A bound from hypervirial identities for a quartic potential in three dimensions

(a) A particle in three dimensions has H = −∇² + V with V = r⁴/2 + r² + r/4 (ħ²/2m = 1). E₀ is its lowest energy. Bound E₀ from below using only the relations between the moments of an eigenstate.
(b) As in (a), with V = 4r⁴ + r² + r/4.
(c) As in (a), with V = 9r⁴ + r² + r/4.

Bounds are rounded outwards (lower ones down, upper ones up). Gaps and percentages come from the rounded numbers as printed.

(a) The ground state has no node, so work among radial states. Here ∇²ψ = ψ″ + 2ψ′/r, with weight r².

In an eigenstate the commutator of H with rⁿ⁺¹ d/dr averages to zero. Eliminating ψ′² by the equation of motion leaves E⟨rⁿ⟩ = ⟨rⁿV + rⁿ⁺¹V′/(2n + 2)⟩ − (n(n − 1)/4)⟨rⁿ⁻²⟩. A combination of these reads E⟨w⟩ = ⟨wU⟩, and if its weight w(r) is positive then E ≥ inf U.

Here
  n = 1: E⟨r⟩ = ⟨r⁵ + 3r³/2 + 5r²/16⟩
  n = 2: E⟨r²⟩ = ⟨5r⁶/6 + 4r⁴/3 + 7r³/24 − 1/2⟩
  n = 3: E⟨r³⟩ = ⟨3r⁷/4 + 5r⁵/4 + 9r⁴/32 − 3r/2⟩
The weight w = r³ − 21r²/8 + 7r/4 = r(r − 21/16)² + 7r/256 gives wU = 3r⁷/4 − 35r⁶/16 + 3r⁵ − 103r⁴/32 + 119r³/64 + 35r²/64 − 3r/2 + 21/16, and
  r(8r² − 21r + 14)(U − 13/6) = 6r⁷ − 35r⁶/2 + 24r⁵ − 103r⁴/4 − 59r³/24 + 399r²/8 − 127r/3 + 21/2 = (r − 1/2)²[r(r − 3/2)²(6r² + 13r/2 + 17) + (49/2)(r − 166/147)² + 7307/14112] + 4(r − 605/768)² + 11447/147456 ≥ 0
so E₀ ≥ 13/6 > 2.166.

Upper bound. The mean energy of any trial state is at least E₀. The state ψ = e^(−a²r²/2) has ⟨rⁿ⁺²⟩/⟨rⁿ⟩ = (n + 3)/(2a²) and ⟨r⟩ = 2/(√π·a), and kinetic energy 3a²/2. So ⟨H⟩ = 3a²/2 + 15/(8a⁴) + 3/(2a²) + 1/(2√π·a), which has a minimum near a = 1.28, and a = 5/4 gives E₀ ≤ 75/32 + 96/125 + 24/25 + 2/(5√π) < 4.298.

So 2.166 ≤ E₀ ≤ 4.298, a gap of 50% of the zero-point energy. Numerically (uncertified) E₀ ≈ 4.2766. On the same scale the lower bound misses it by 49%, and the upper by 0.50%.

(b) Here
  n = 1: E⟨r⟩ = ⟨8r⁵ + 3r³/2 + 5r²/16⟩
  n = 2: E⟨r²⟩ = ⟨20r⁶/3 + 4r⁴/3 + 7r³/24 − 1/2⟩
  n = 3: E⟨r³⟩ = ⟨6r⁷ + 5r⁵/4 + 9r⁴/32 − 3r/2⟩
The weight w = r³ − 19r²/10 + 19r/20 = r(r − 19/20)² + 19r/400 gives wU = 6r⁷ − 38r⁶/3 + 177r⁵/20 − 1081r⁴/480 + 209r³/240 + 19r²/64 − 3r/2 + 19/20, and
  r(20r² − 38r + 19)(U − 17/6) = 120r⁷ − 760r⁶/3 + 177r⁵ − 1081r⁴/24 − 157r³/4 + 5453r²/48 − 503r/6 + 19 = (r − 1/2)²[(r − 1)²(120r³ + 320r²/3 + 4805r/48 + 2253/32) + 331r³/48 + 803r²/32] + 2(r − 13/16)² + 5/64 ≥ 0
so E₀ ≥ 17/6 > 2.83.

Upper bound. The state ψ = e^(−a²r²/2) has ⟨rⁿ⁺²⟩/⟨rⁿ⟩ = (n + 3)/(2a²) and ⟨r⟩ = 2/(√π·a), and kinetic energy 3a²/2. So ⟨H⟩ = 3a²/2 + 15/a⁴ + 3/(2a²) + 1/(2√π·a), which has a minimum near a = 1.69, and a = 5/3 gives E₀ ≤ 25/6 + 243/125 + 27/50 + 3/(10√π) < 6.82.

So 2.83 ≤ E₀ ≤ 6.82, a gap of 59% of the zero-point energy. Numerically (uncertified) E₀ ≈ 6.756. On the same scale the lower bound misses it by 58%, and the upper by 0.95%.

(c) Here
  n = 1: E⟨r⟩ = ⟨18r⁵ + 3r³/2 + 5r²/16⟩
  n = 2: E⟨r²⟩ = ⟨15r⁶ + 4r⁴/3 + 7r³/24 − 1/2⟩
  n = 3: E⟨r³⟩ = ⟨27r⁷/2 + 5r⁵/4 + 9r⁴/32 − 3r/2⟩
The weight w = r³ − 27r²/16 + 3r/4 = r(r − 27/32)² + 39r/1024 gives wU = 27r⁷/2 − 405r⁶/16 + 59r⁵/4 − 63r⁴/32 + 81r³/128 + 15r²/64 − 3r/2 + 27/32, and
  r(16r² − 27r + 12)(U − 10/3) = 216r⁷ − 405r⁶ + 236r⁵ − 63r⁴/2 − 1037r³/24 + 375r²/4 − 64r + 27/2 = (r − 1/2)²[(r − 5/6)²(216r³ + 512r²/3 + 2117r/18 + 153/2) + 3775r/648 + 7/8] + r⁶/3 + 19r⁵/2 ≥ 0
so E₀ ≥ 10/3 > 3.33.

Upper bound. The state ψ = e^(−a²r²/2) has ⟨rⁿ⁺²⟩/⟨rⁿ⟩ = (n + 3)/(2a²) and ⟨r⟩ = 2/(√π·a), and kinetic energy 3a²/2. So ⟨H⟩ = 3a²/2 + 135/(4a⁴) + 3/(2a²) + 1/(2√π·a), which has a minimum near a = 1.92, and a = 15/8 gives E₀ ≤ 675/128 + 1024/375 + 32/75 + 4/(15√π) < 8.59.

So 3.33 ≤ E₀ ≤ 8.59, a gap of 62% of the zero-point energy. Numerically (uncertified) E₀ ≈ 8.481. On the same scale the lower bound misses it by 61%, and the upper by 1.3%.